10 + 4 unequal charges on the sphere S² with the Coulomb repulsion 1/r

14 classical particles lie on the unit sphere in ℝ³: 10 of kind A with charge q = 1 and 4 of kind B with charge q = 10. A pair at chord distance r has the energy qq′ times 1/r. Enclose the lowest total energy E₀.

Bounds are rounded outwards (lower ones down, upper ones up). Unless stated otherwise, gaps come from the printed bounds.

With t = x·y = 1 − r²/2, two unit charges have f(t) = 1/(2 − 2t)^(1/2). The zonal polynomials of S² are P₁ = t, P₂ = (3t² − 1)/2, P₃ = (5t³ − 3t)/2, P₄ = (35t⁴ − 30t² + 3)/8, … By the addition theorem, Σ_ij z_i z_j P_k(t_ij) ≥ 0 for any weights z.

First take z = q. Then any h = Σ c_k P_k ≤ f with c₁, c₂, … ≥ 0 gives E₀ ≥ [2500c₀ − 410h(1)]/2, as Σq = 50 and Σq² = 410. That is the Delsarte–Yudin problem for M = 250/41 ≈ 6.098 equal particles. If their low multipoles vanished, a particle's partners would have Σ t^j = M⟨t^j⟩ − 1, with the uniform average ⟨t^j⟩, that is −1, 1.0325, −1, 0.2195, … The best h of degree m touches f at the nodes t of their Gauss or Radau rule, with weights w, and proves 205 Σ w f. The table uses the unrounded t and w.
m | t (w) | f(t) | lower bound
1 | −0.196 (5.1) | 0.6465 | 675.6
2 | −1 (1.03), 0.008 (4.07) | 0.5000, 0.7099 | 697.4
3 | −0.969 (1.1), 0.016 (4) | 0.5039, 0.7128 | 697.8

A single h touches f at the same t for all pairs, whatever their charges. Instead give pairs of the kinds a and b their own h_ab = c_ab + Σ G_k[a, b] P_k ≤ f. If the matrices G_k are positive semidefinite, each multipole term T_k = ½ Σ_ij q_i q_j G_k[a_i, a_j] P_k(t_ij) is nonnegative, and E is a constant plus Σ_pairs qq′(f − h_ab) + Σ T_k. A certificate of degree 4, checked in interval arithmetic, is
h_AA = 0.84721 + 0.641 P₁ + 0.4717 P₂ + 0.329 P₃ + 0.1509 P₄
h_AB = 0.80757 + 0.4682 P₁ + 0.2167 P₂ + 0.0628 P₃ + 0.0031 P₄
h_BB = 0.75429 + 0.342 P₁ + 0.0996 P₂ + 0.012 P₃ + 0.0001 P₄
The G_k pass an exact positivity test, with determinants 1.1×10⁻⁵, 2.2×10⁻⁵, 4.2×10⁻⁶, 5.5×10⁻⁶. The constant is qq′c_ab for each pair, less ½q² Σ_k G_k[a, a] for each particle:
E₀ ≥ 45 × 0.84721 + 400 × 0.80757 + 600 × 0.75429 − 5 × 1.5926 − 200 × 0.4537 = 715.02345.

Semidefinite programs give the best certificates. The middle columns are the dual optimum's nearest shell with at least 0.05 partners, as t (partners), and are uncertified.
degree | A around A | A around B | B around B | lower bound | seconds
1 | 0.121 (9) | −0.07 (10) | −0.302 (3) | 679.1 | 0.09
2 | 0.483 (8.7) | 0.205 (6.96) | −0.205 (2.78) | 705.3 | 0.1
4 | 0.754 (4.15) | 0.306 (6.54) | −0.215 (2.68) | 715.08 | 0.2
5 | 0.784 (2.69) | 0.364 (6.41) | −0.225 (2.48) | 716.89 | 0.2
6 | 0.805 (1.91) | 0.401 (6.16) | −0.234 (2.23) | 717.936 | 0.2
10 | 0.793 (1.67) | 0.425 (5.9) | −0.239 (1.94) | 718.278 | 0.3
18 | 0.793 (1.68) | 0.425 (5.89) | −0.239 (1.95) | 718.279 | 0.8

The best of 800 numerical descents (point group C2) has its nearest pairs in these ranges (up to four in a row).
pairs | t (partners) | energy of all such pairs
A around A | 0.83 to 0.73 (2), 0.36 to 0.29 (1), 0.2 (0.4), −0.17 to −0.35 (2.2) | 38.04502
A around B | 0.48 to 0.32 (5.5), 0.03 (0.5), −0.13 to −0.15 (1.5), −0.72 to −0.73 (1) | 310.15970
B around B | −0.13 to −0.17 (1.5), −0.37 (0.5), −0.57 (1) | 370.56835
So 718.279 ≤ E₀ ≤ 718.774. Relative to the correlation energy (the 326.2 saved over random positions), the gap is 6.4% with a single h of degree 3, and with matrices 12% at degree 1, 4.1% at 2, 1.1% at 4, 0.58% at 5, 0.26% at 6, 0.15% at 10 and 0.15% at 18.

From unrounded values, the last gap comes from f − h on AB pairs (21%), T₇ (14%), T₈ (13%), T₅ (12%) and other terms, each no larger (40% in all). In the degree-18 certificate, the top eigenvectors of G₁, G₂, …, times the charges, weight a B 6.82, 4.18, 1.67, −0.32, −1.46, −1.5, −0.34, 1.51 times as much as an A, against the charge ratio 10.